Bounds on the lowest ²B₂ and ⁴B₂ levels of Li₂He⁵⁺ (isosceles triangle with apex angle 90°, R = 1.5 bohr)

Three electrons move in the continuum around fixed nuclei: Li(1) and Li(2) are each a distance R from He, at an angle of 90°, where R = 1.5. In atomic units Ĥ = h₁ + h₂ + h₃ + 1/r₁₂ + 1/r₁₃ + 1/r₂₃, with h = −∇²/2 − 3/r_Li(1) − 2/r_He − 3/r_Li(2). Energies omit the nuclear repulsion, 2·6/1.5 + 9/2.121 ≈ 12.243. The point group is C2v, with Li(1) at (0, 1.06, −0.27), He at (0, 0, 0.80) and Li(2) at (0, −1.06, −0.27). In each of the sectors ²B₂ (transforming like y) and ⁴B₂, the levels are E₀ ≤ E₁ ≤ …, with each multiplet counted once. Enclose E₀.

Bounds are rounded outwards (lower ones and ρ down, upper ones up). Percentage gaps come from the printed numbers.

The simplest bound unites the centres. With the hydrogen-like g_A = −∇²/2 − 8/r_A, h = (3/8)g_Li(1) + (1/4)g_He + (3/8)g_Li(2), so dropping the repulsion and filling each g's shells gives at least −72 for doublets (1s² 2s) and −48 for quartets (1s 2s 2p). The states of h below −1.59 are counted by the eigenvalues above 1 of its Birman–Schwinger kernel. Expanding that in 1950 Sturmians, with a bound on the rest, shows that eigenvalue number 28 is at most 0.981, so there are only 27: 11×a₁ + 7×b₂ + 6×b₁ + 3×a₂. Gaussian orbitals |i⟩ approximate those, and 5×a₁ + 4×b₂ + 3×b₁ + a₂ more allow for correlation. Bounds on their residuals prove h ≥ Σ eᵢ|i⟩⟨i| − 1.59(1 − P), where P projects on all 40. These are the main ones used below, with their radius about the centre of charge, their mean inverse distance from each kind of centre (which shows where they sit) and their e:

orbital | √⟨r²⟩ | ⟨1/r_Li(1)⟩ | ⟨1/r_He⟩ | e
1a₁ | 1.12 | 1.60 | 0.83 | −7.470
1b₂ | 1.20 | 1.78 | 0.69 | −7.219
2a₁ | 1.07 | 0.88 | 2.06 | −5.715
3a₁ | 1.32 | 0.86 | 0.73 | −3.966
1b₁ | 1.4 | 0.70 | 0.77 | −3.959
2b₂ | 1.6 | 0.74 | 0.84 | −3.452
4a₁ | 2.0 | 0.62 | 0.60 | −3.224
1a₂ | 1.7 | 0.71 | 0.58 | −3.131
5a₁ | 1.8 | 0.64 | 0.88 | −2.943

Without repulsion a configuration has its bare energy, the sum of its e. Bazley's projection restores part of the repulsion: by Cauchy–Schwarz, 1/r₁₂ is at least the operator that is (Q r₁₂ Q)⁻¹ on a set Q of orbital pairs and 0 elsewhere. One use of it is to split Ĥ into pairs, as half the sum of hᵢ + hⱼ + 2/rᵢⱼ. Each term is then above −13.673 (³B₂) as a triplet and −13.702 (¹A₁) as a singlet. That gives (3/4)(−13.673 − 13.702) ≥ −20.532 for doublets, which have on average 3/2 pairs of each kind, and (3/2)(−13.673) ≥ −20.510 for quartets, whose three pairs are all triplets. With the three projected repulsions kept together, a state with an electron outside P is only known to lie above the other two electrons' bound plus that electron's −1.59. That is a ceiling on the bounds, at −14.237 − 1.59 = −15.827 for doublets and −14.176 − 1.59 = −15.766 for quartets. With all pairs in Q, the sectors with the lowest bounds are:

sector | lowest configuration | bare | configurations | E₀ ≥
²B₂ | (1a₁)² 1b₂ | −7.470 − 7.470 − 7.219 = −22.159 | 5475 | −19.678
²A₁ | 1a₁ (1b₂)² | −7.470 − 7.219 − 7.219 = −21.908 | 5640 | −19.357
²B₁ | (1a₁)² 1b₁ | −7.470 − 7.470 − 3.959 = −18.899 | 5185 | −16.911
²A₂ | 1a₁ 1b₂ 1b₁ | −7.470 − 7.219 − 3.959 = −18.648 | 5020 | −16.807
⁴B₂ | 1a₁ 1b₂ 2a₁ | −7.470 − 7.219 − 5.715 = −20.404 | 2523 | −18.559
⁴A₂ | 1a₁ 1b₂ 1b₁ | −7.470 − 7.219 − 3.959 = −18.648 | 2432 | −16.870
⁴A₁ | 1a₁ 1b₂ 2b₂ | −7.470 − 7.219 − 3.452 = −18.141 | 2508 | −16.426
⁴B₁ | 1a₁ 1b₂ 1a₂ | −7.470 − 7.219 − 3.131 = −17.820 | 2417 | −16.129

The next bare energies in ²B₂ are 1a₁ 1b₂ 2a₁ at −20.404, 1a₁ 1b₂ 3a₁ at −18.655 and 1b₂ (2a₁)² at −18.649. The next bare energies in ⁴B₂ are 1a₁ 1b₂ 3a₁ at −18.655, 1a₁ 1b₂ 4a₁ at −17.913 and 1a₁ 1b₂ 5a₁ at −17.632. With Q limited to pairs of the lowest orbitals (48 s in all), the ceiling and the first two levels' bounds are:

orbitals | ²B₂ ceiling | E₀ ≥ | E₁ ≥ | ⁴B₂ ceiling | E₀ ≥ | E₁ ≥
2 | −15.856 | −19.918 | −19.893 | −15.792 | −19.918 | −18.169
3 | −15.853 | −19.859 | −18.491 | −15.787 | −18.675 | −18.164
4 | −15.847 | −19.839 | −18.478 | −15.779 | −18.666 | −17.414
6 | −15.847 | −19.833 | −18.441 | −15.778 | −18.645 | −17.413
9 | −15.840 | −19.811 | −18.429 | −15.775 | −18.632 | −16.893
13 | −15.839 | −19.790 | −18.397 | −15.773 | −18.608 | −16.842
27 | −15.836 | −19.773 | −18.381 | −15.771 | −18.597 | −16.822
33 | −15.832 | −19.743 | −18.340 | −15.768 | −18.577 | −16.785
40 | −15.827 | −19.678 | −18.301 | −15.766 | −18.559 | −16.765

For a normalized ψ of K symmetrized correlated Gaussians, λ = ⟨Ĥ⟩ is an upper bound and r = (Ĥ − λ)ψ is the residual. If λ < ρ ≤ E₁, then (Ĥ − E₀)(Ĥ − ρ) ≥ 0, which gives Temple's E₀ ≥ λ − ‖r‖²/(ρ − λ). Even with half its kinetic energy, h is certified to stay above −14. So with T the electrons' kinetic energy and any s > 0, Ĥ + c ≥ (T + s)/2 for c = 42 + s/2. Dividing the product by Ĥ + c discounts the residual's short wavelengths, and gives the weighted bound E₀ ≥ λ − μ(ρ + c)/(ρ − λ) for a certified μ ≥ 2⟨r|(T + s)⁻¹|r⟩. Both norms are rounded up far enough to cover the rounding of λ.

²B₂ has ρ = −18.301, s = 10 and c = 47:

K | λ | ‖r‖² | μ | Temple's bound | weighted bound | seconds
2 | −18.612 | 53.9 | 1.10 | −192.0 | −120.120 | 0.2
4 | −19.162 | 45.3 | 0.459 | −71.8 | −34.462 | 0.4
8 | −19.378 | 37.3 | 0.222 | −54.1 | −25.294 | 0.9
16 | −19.481 | 23.7 | 0.0934 | −39.6 | −21.753 | 2.1
32 | −19.522 | 13.9 | 0.0281 | −31.0 | −20.183 | 5.6
64 | −19.534 | 9.38 | 0.00848 | −27.15 | −19.732 | 18
128 | −19.5380 | 4.27 | 0.00179 | −22.99 | −19.5796 | 81

In the last row ρ − λ = 1.2370, so the weighted bound subtracts 0.00179·28.699/1.2370 ≤ 0.0416.

⁴B₂ has ρ = −16.765, s = 10 and c = 47:

K | λ | ‖r‖² | μ | Temple's bound | weighted bound | seconds
2 | −18.033 | 50.8 | 0.639 | −58.1 | −33.270 | 0.2
4 | −18.352 | 34.9 | 0.237 | −40.4 | −22.868 | 0.4
8 | −18.451 | 24.7 | 0.0739 | −33.2 | −19.777 | 0.9
16 | −18.487 | 16.2 | 0.0283 | −27.90 | −18.984 | 2.4
32 | −18.500 | 9.12 | 0.00869 | −23.76 | −18.652 | 6.9
64 | −18.5037 | 4.56 | 0.00201 | −21.13 | −18.5387 | 24
128 | −18.50453 | 2.34 | 0.000422 | −19.85 | −18.51187 | 76

In the last row ρ − λ = 1.73953, so the weighted bound subtracts 0.000422·30.235/1.73953 ≤ 0.00734.

Here are the lower bounds together. In brackets is each one's gap to the best upper bound, relative to the ionization energy (the ion's ground energy, from a separate trial function, less this level's upper bound: −14.204 + 19.538 = 5.334 for ²B₂) and the mean electron repulsion (1.825 for ⁴B₂).

method | ²B₂ | ⁴B₂
united centres | −72 (984%) | −48 (1616%)
bare | −22.159 (49%) | −20.404 (104%)
pairs | −20.532 (19%) | −20.510 (110%)
Bazley, 40 orbitals | −19.678 (2.6%) | −18.559 (3.0%)
Temple | −22.99 (65%) | −19.85 (74%)
weighted | −19.5796 (0.78%) | −18.51187 (0.40%)
E₀ ∈ | [−19.5796, −19.5380] | [−18.51187, −18.50453]

⁴B₂ − ²B₂ is in [1.02613, 1.07507], and the first row whose bound on ⁴B₂ proves that order is "Bazley, 40 orbitals". Adding at least 12.242 for the centres puts ²B₂ above −7.338, at least 4.384 above separated ground-state Li⁺ + Li²⁺ + He²⁺ (at most −(3 − 5/16)² − 9/2 ≤ −11.722, by a screened 1s² trial function). Adding at least 12.242 for the centres puts ⁴B₂ above −6.270, at least 4.730 above separated ground-state Li²⁺ + Li²⁺ + He⁺ (−9/2 − 9/2 − 2 = −11). The lowest doublet is ²B₂, as the same methods give ²A₁ ≥ −19.357, ²B₁ ≥ −16.911 and ²A₂ ≥ −16.807. The lowest quartet is ⁴B₂, as the same methods give ⁴A₂ ≥ −16.870, ⁴A₁ ≥ −16.426 and ⁴B₁ ≥ −16.129. The last trial functions have these means, which are not bounds (Σ runs over the electrons or their pairs, and equivalent centres are averaged):

state | kinetic energy | r₁₂ | Σ1/rᵢⱼ | Σ1/r_Li(1) | Σ1/r_He
²B₂ | 10.925 | 1.70 | 2.393 | 4.630 | 2.539
⁴B₂ | 12.008 | 1.82 | 1.825 | 4.210 | 3.539